Zero-point isotope shift between ²⁷Al⁷⁹Br and ²⁷Al⁸¹Br

The ¹Σ⁺ state of ²⁷Al⁷⁹Br, not rotating, is modelled in cm⁻¹ on the whole line by

H = −1.416883 d²/dx² + V, V = 25090y² − 300y³ + 2900y⁴ − 500y⁵, y = 1 − e⁻ˣ < 1.

Here x = 1.3(r − 2.321) for a bond length r in Å, and the reduced mass 20.10709 u gives the kinetic coefficient K = 1.416883. V was fitted to CCSD(T)/def2-TZVPP energies from 2.09 to 2.71 Å (rms error 2 cm⁻¹ about its unrounded minimum) and made to keep a single well outside that range; the rounded numbers define H.

For ²⁷Al⁸¹Br (reduced mass 20.23438 u) V is the same and K = 1.40797. With E(K) the lowest eigenvalue, bound Δ = E(1.416883) − E(1.40797), and the rms spread of r in ²⁷Al⁷⁹Br. All claims are about this model, not about experiment.

Bounds, including derived ones and any figure marked "at least", are rounded outwards (lower ones down, upper ones up). Percentages of Δ come from the printed bounds, and ⟨V⟩ is the printed upper bound less the kinetic energy.

Sturm's theorem gives V ≥ 25100(y − 2×10⁻⁵)² − 0.04, a Morse curve, so at each K used below

E(K) ≥ 0.99998√(25100K) − K/4 − 0.04.

This is 188.185 for ²⁷Al⁷⁹Br and 187.593 for ²⁷Al⁸¹Br. The state exp(−px − be⁻ˣ) has kinetic energy Kp/2. For ²⁷Al⁷⁹Br, p = 132.69 and b = 133.2 give 94.003103 and ⟨V⟩ ≈ 94.306813, so E ≤ 188.309916, with energy variance 0.1054. For ²⁷Al⁸¹Br, p = 133.19 and b = 133.7 give 93.763762 and ⟨V⟩ ≈ 93.953668, so E ≤ 187.717430, with energy variance 0.09440. From V ≥ 25000y², the next levels are at least 561.4 and 559.6. Temple's inequality subtracts 0.1054/373.09 and 0.09440/371.88, leaving the lower bounds 188.309633 and 187.717175.

Subtracting gives 0.46 ≤ Δ ≤ 0.72 with the Morse bound. But H is linear in K, so E(K) is concave, and the slope Δ/0.008913 lies between those of chords reaching a distance h further out on either side, to fictitious masses. Errors in E are then multiplied by 0.008913/h, while curvature costs more as h grows. With h = 0.06, the Morse formula gives E(1.476883) ≥ 192.122 and E(1.34797) ≥ 183.559, so

(192.122 − 188.309916)/0.06 ≤ Δ/0.008913 ≤ (187.71743 − 183.559)/0.06, or 0.566 ≤ Δ ≤ 0.618.

The table repeats this with three grades of bound on E, each also calculated at the fictitious masses. The last multiplies the trial state by a sextic in y (4 ms per mass), which gives [188.3098385, 188.3098386] and [187.7173590, 187.7173591] for the two real ones.

Δ from | Morse | Temple | Temple, 7 functions
subtraction | [0.46, 0.72] | [0.59220, 0.59275] | [0.5924794, 0.5924796]
h = 0.7 | [0.52, 0.70] | [0.53, 0.70] | [0.53, 0.70]
h = 0.2 | [0.565, 0.622] | [0.571, 0.617] | [0.571, 0.617]
h = 0.06 | [0.566, 0.618] | [0.585, 0.600] | [0.585, 0.600]
h = 0.01 | [0.47, 0.71] | [0.5902, 0.5948] | [0.5905, 0.5945]
h = 0.003 | [0.22, 0.97] | [0.5902, 0.5945] | [0.5912, 0.5938]

With the Morse bound, chords at h = 0.06 narrow the width from 44% of Δ to 8.8%. With Temple's, subtraction (0.093% of Δ) beats the best chords (0.73%, at h = 0.003). With 7 functions, subtraction (3.4×10⁻⁵% of Δ) beats the best chords (0.44%, at h = 0.003). The table's best ends give 0.5924794 ≤ Δ ≤ 0.5924796 cm⁻¹. The harmonic rule √25090·(√1.416883 − √1.40797) = 0.593966 is too high by at least 0.0014; less the Morse term 0.008913/4 it is 0.591738, too low by at least 0.00074.

The slope dE/dK is ⟨−d²/dx²⟩. Chords to K = 1.416883 ± 0.001, with 11 functions, put it between 66.356 and 66.381, so Heisenberg's inequality gives Var x ≥ 1/(4·66.381). In the other direction, the sum rule Σₙ(Eₙ − E₀)|x₀ₙ|² = 1.416883 gives Var x ≤ 1.416883/(E₁ − E₀). From V ≥ 25200y² − 3, E₂ ≥ 932, and Lehmann's method with 10 functions proves E₁ − E₀ ≥ 374.693. Dividing by the scale 1.3 Å⁻¹, the rms spread of r in ²⁷Al⁷⁹Br lies in [4.7206, 4.7303] pm. A grid solution has 4.7257 pm, with 0.39% of the sum rule beyond n = 1 (both uncertified). The harmonic value 4.71520 pm is too low by at least 0.0054 pm.

Gaps and ratios use the printed bounds unless stated. Intermediate decimals and uncertified values are each rounded from full precision.